Is there a gap in a qutrit chain with the move 10 ↔ 20?

Each site of an infinite chain has the states |0⟩, |1⟩, |2⟩, and H = Σhᵢ, where hᵢ acts on 2 consecutive sites as P₁ + P₂, with orthogonal projectors on
P₁: |10⟩ − |20⟩
P₂: |02⟩
Bound Δ, the infimum of the positive spectrum over all finite defects and domain walls between zero-energy states.

All bounds are rounded outwards (lower ones down, upper ones up). The percentage width comes from the printed bounds.

The moves conserve the count N(1) + N(2). Up to period 3, the repeating patterns on which no term acts are 0, 1, 2, 12, 112 and 122.

Upper bounds. H maps a finite defect in such patterns only to other shapes and positions of it, and any positive level among these is at least Δ. A search of thousands of defects for low levels gave these examples:
- …000 10 222… and …000 20 222… form a closed class, which stays in place. On it 2H = [[3,−1], [−1,5]]. Here the lowest level is (4 − √2)/2 ≤ 1.293.
- …000 222… cannot move. On it H = 1.
- …000 1 000… and …000 2 000… form a closed class, which stays in place. On it 2H = [[1,−1], [−1,3]]. Here the lowest level is (2 − √2)/2 ≤ 0.292894.

On 3 sites, h₁+h₂ splits the strings on which it acts into connected classes:
002 (and 2 more with this spectrum): 1
010 020: [[1,−1], [−1,3]]/2, characteristic polynomial 2x² − 4x + 1, eigenvalues (2 − √2)/2, (2 + √2)/2
100 200 (and 3 more with this spectrum): [[1,−1], [−1,1]]/2, eigenvalues 0, 1
102 202: [[3,−1], [−1,3]]/2, eigenvalues 1, 2

A short certificate, checked exactly, is M = {h₁,h₂} + ΣᵢΣ_P aᵢ(P) Pᵢ ≥ 0, where h = ΣP:
projector | a₁, a₂ | 1 − Σa
P₁ | 0.01, 0.71 | 0.28
P₂ | 0.71, 0.01 | 0.28
The anticommutators have total weight 1 at distance 1, as in H², and farther terms commute and have products ≥ 0. So the translates of M add up to at most H² − 0.28H, and Δ ≥ 0.28. On each class of connected states on which a term acts, M is
002: 1/100
010 020: [[71,−171], [−171,413]]/200, characteristic polynomial 20000x² − 48400x + 41, eigenvalues 0.000847, 2.42
021 (and 1 more with this spectrum): 71/100
100 200 (and 1 more with this spectrum): [[1,−1], [−1,1]]/200, eigenvalues 0, 1/100
102 202: [[203,−201], [−201,203]]/200, eigenvalues 1/100, 101/50
110 120 (and 1 more with this spectrum): [[71,−71], [−71,71]]/200, eigenvalues 0, 71/100

Lower bounds. Let εₘ be the least nonzero level of m consecutive terms with open ends. Terms more than 1 apart commute, so their products are ≥ 0, and ‖h‖ ≤ 1. Squaring the block and adding its translates, as Knabe did, then gives Δ ≥ (mεₘ − 1)/(m − 1). Gosset and Mozgunov's weights j(m + 1 − j) on the terms give (ε₇ − 1/12) at m = 7. More flexibly, a semidefinite program makes Σᵢⱼhᵢhⱼ/(m − |i − j|) − γΣhᵢ/m + Y⊗1 − 1⊗Y ≥ 0 on the block, where Y acts on the excited states of m − 1 terms, within each class of strings that they connect. Over all translates Y cancels and only distant products are missing, so H² ≥ γH and Δ ≥ γ.
m | largest matrix | εₘ ≥ | in the class of | Knabe | Gosset–Mozgunov | unknowns in Y | γ | seconds
2 | 2 | 0.2928 | 010 | none | none | 2 | 0.292893 | 0.04
3 | 4 | 0.2928 | 0010 | none | none | – | not run | 0.02
4 | 4 | 0.2928 | 00010 | 0.0570 | 0.110 | – | not run | 0.04
5 | 8 | 0.2928 | 000010 | 0.116 | 0.164 | – | not run | 0.09
6 | 8 | 0.2928 | 0000010 | 0.151 | 0.192 | – | not run | 0.2
7 | 16 | 0.2928 | 00000010 | 0.174 | 0.209 | – | not run | 0.6

What mattered at m = 2. Each version of that inequality is limited by a worst block state (uncertified), whose products at distance 0, 1, … add up to about the best γ, in units of its energy.
version | % of its energy in the leading parts of h | products by distance | γ
Y = 0 | P₁: 50, P₂: 50 | 1.000, −1.414 | none
full | P₁: 50, P₂: 50 | 1.000, −0.707 | 0.292893

So 0.292893 ≤ Δ ≤ 0.292894, a width of under 0.001% of the upper bound.